Intermediate Hamiltonians for a donor with a Gaussian central cell in two dimensions

In the continuum in two dimensions, H = −½∇² + V(r) in atomic units, with V(r) = −1/r − 0.5e^(−4r²). Bound the lowest level E with m = 0 and with |m| = 1, by splitting off a solvable Coulomb Hamiltonian H₀ and projecting the rest on N functions. Errors, in brackets, are relative to the binding energy.

Bounds are rounded outwards (lower ones down, upper ones up), and the Sturmians' κ and Z in the safe direction. Errors come from the printed numbers.

Write H = H₀ + W with W > 0. By Cauchy–Schwarz, W ≥ Σ|i⟩(B⁻¹)ᵢⱼ⟨j| for any N functions, where Bᵢⱼ = ⟨i|1/W|j⟩. Bazley takes H₀'s lowest eigenstates, so the levels are bounded below by those of an N×N matrix, but capped at the first level of H₀ that is left out. Ritz's upper bound uses ⟨i|W|j⟩ in place of B⁻¹. Integrals and eigenvalues are enclosed in interval arithmetic, and errors are measured from the middle of a validated node count's interval. The tables give that matrix's lowest eigenvalue, the cap, and the resulting bounds.

For m = 0, −2.24831952 < E < −2.24831951, and the next level is between −0.2289 and −0.2288. The base potential −1.2/r leaves W = 0.2/r − 0.5e^(−4r²). H₀'s levels begin −2.88, −0.32 and −0.1152, and its first two reduced radial functions are √r e^(−12r/5) and (1 − 8r/5)√r e^(−4r/5). In the first, ⟨1/W⟩ ≈ 3.27037, whose inverse 0.305776 replaces ⟨W⟩ ≈ 0.679384. For N = 2, with normalized functions, B ≈ [[3.270371, −0.5632533], [−0.5632533, 14.60934]] and B⁻¹ ≈ [[0.307820, 0.0118678], [0.0118678, 0.0689069]].
N | matrix's lowest | cap | lower | Ritz | lower, next level
1 | −2.574 | −0.32 | −2.58 (15%) | −2.200 (2.1%) | −0.320 (40%)
2 | −2.572 | −0.1152 | −2.58 (15%) | −2.205 (1.9%) | −0.252 (10%)
3 | −2.572 | −72/1225 | −2.58 (15%) | −2.206 (1.9%) | −0.249 (8.8%)
4 | −2.572 | −8/225 | −2.58 (15%) | −2.206 (1.9%) | −0.249 (8.8%)
6 | −2.572 | −72/4225 | −2.58 (15%) | −2.206 (1.9%) | −0.248 (8.4%)

Bound Coulomb states are not complete, but the Sturmians Sₙ, which are √r e^(−κr) times Laguerre polynomials orthonormal in the weight 1/r, are. With a base −Z/r, they make H₀ + ½κ² diagonal, with entries κ(n + 0.5) − Z for n = 0, 1, …. Projecting W on Sₙ/r then proves E ≥ −½κ² if that diagonal plus B⁻¹ is positive, and no omitted entry is negative. Any Z ≥ 1.2 keeps W positive, and Z is taken about as large as the omitted entries allow. The Ritz column uses its own κ, at which −½κ² is its result. For N = 1, κ = 2.12118 and Z = 3.1 give the entries −2.03941 and 0.08177, and B⁻¹ ≈ 2.0394134 lifts the first to 3.4×10⁻⁶. For N = 2, κ = 2.120621 and Z = 5.3 give the entries −4.2396895, −2.1190685 and 0.0015525. Then B ≈ [[0.235864964, −0.000565300525], [−0.000565300525, 0.234303635]], and the sum [[0.000049059, 0.010229], [0.010229, 2.1489]] has determinant 7.9×10⁻⁷.
N | κ | Z | lower | Sturmian Ritz | time
1 | 2.12118 | 3.1 | −2.2498 (0.066%) | −2.2472 (0.050%) | 50 ms
2 | 2.120621 | 5.3 | −2.24852 (0.0089%) | −2.24741 (0.040%) | 0.1 s
3 | 2.120542 | 7.4 | −2.248350 (0.0014%) | −2.24800 (0.014%) | 0.3 s
4 | 2.1205309 | 9.5 | −2.2483257 (0.00028%) | −2.248253 (0.0030%) | 0.4 s
From below, one Sturmian beats the best result with six bound states.

For |m| = 1, −0.22602678 < E < −0.22602677, and the next level is between −0.08086 and −0.08085. With the base −1.2/r, H₀'s levels begin −0.32, −0.1152 and −72/1225, and its first two reduced radial functions are r^(3/2) e^(−4r/5) and (1 − 8r/25)r^(3/2) e^(−12r/25). In the first, ⟨1/W⟩ ≈ 12.58444, whose inverse 0.0794632 replaces ⟨W⟩ ≈ 0.100343. For N = 2, with normalized functions, B ≈ [[12.58444, −4.566697], [−4.566697, 37.51845]] and B⁻¹ ≈ [[0.0831353, 0.0101191], [0.0101191, 0.0278852]].
N | matrix's lowest | cap | lower | Ritz | lower, next level
1 | −0.2405 | −0.1152 | −0.241 (6.6%) | −0.2196 (2.8%) | −0.1152 (42%)
2 | −0.2375 | −72/1225 | −0.238 (5.3%) | −0.2230 (1.3%) | −0.0867 (7.2%)
3 | −0.2367 | −8/225 | −0.237 (4.9%) | −0.2236 (1.1%) | −0.0855 (5.7%)
4 | −0.2363 | −72/3025 | −0.237 (4.9%) | −0.2238 (0.99%) | −0.0851 (5.3%)
6 | −0.23604 | −8/625 | −0.237 (4.9%) | −0.2239 (0.94%) | −0.0849 (5.0%)

The deeper base −5/r, tuned for N = 6, has the levels −50/9, −2 and −50/49. In its lowest state, ⟨1/W⟩ ≈ 0.151959, whose inverse 6.58072 replaces ⟨W⟩ ≈ 8.71599. For N = 2, with normalized functions, B ≈ [[0.151959, −0.0548090], [−0.0548090, 0.450217]] and B⁻¹ ≈ [[6.88295, 0.837924], [0.837924, 2.32316]].
N | matrix's lowest | cap | lower | Ritz | lower, next level
1 | 1.025 | −2 | −2.00 (785%) | 3.17 (1500%) | −2.00 (2370%)
2 | −0.1516 | −50/49 | −1.021 (352%) | −0.096 (58%) | −1.021 (1160%)
3 | −0.226364 | −50/81 | −0.618 (173%) | −0.2176 (3.7%) | −0.618 (664%)
4 | −0.22895 | −50/121 | −0.414 (83%) | −0.2235 (1.1%) | −0.414 (412%)
6 | −0.22896 | −2/9 | −0.2290 (1.3%) | −0.2235 (1.1%) | −0.223 (176%)
The cap sets the lower bound on E at N = 1, 2, 3 and 4.

With Sturmians, the entries are κ(n + 1.5) − Z. For N = 1, κ = 0.67267 and Z = 1.68 give the entries −0.670995 and 0.001675, and B⁻¹ ≈ 0.6709973 lifts the first to 2.3×10⁻⁶. For N = 2, κ = 0.672443 and Z = 2.3 give the entries −1.2913355, −0.6188925 and 0.0535505. Then B ≈ [[0.774340947, 0.00652558028], [0.00652558028, 0.777717837]], and the sum [[0.000176617, −0.0108367], [−0.0108367, 0.667012]] has determinant 3.7×10⁻⁷.
N | κ | Z | lower | Sturmian Ritz | time
1 | 0.67267 | 1.68 | −0.22625 (0.099%) | −0.22586 (0.074%) | 80 ms
2 | 0.672443 | 2.3 | −0.226090 (0.028%) | −0.225939 (0.039%) | 0.2 s
3 | 0.672383 | 3 | −0.226050 (0.010%) | −0.225980 (0.021%) | 0.3 s
4 | 0.672367 | 3.6 | −0.226039 (0.0054%) | −0.226003 (0.011%) | 0.4 s
6 | 0.672355 | 5 | −0.2260307 (0.0017%) | −0.2260209 (0.0026%) | 0.9 s
From below, one Sturmian beats the best result with six bound states.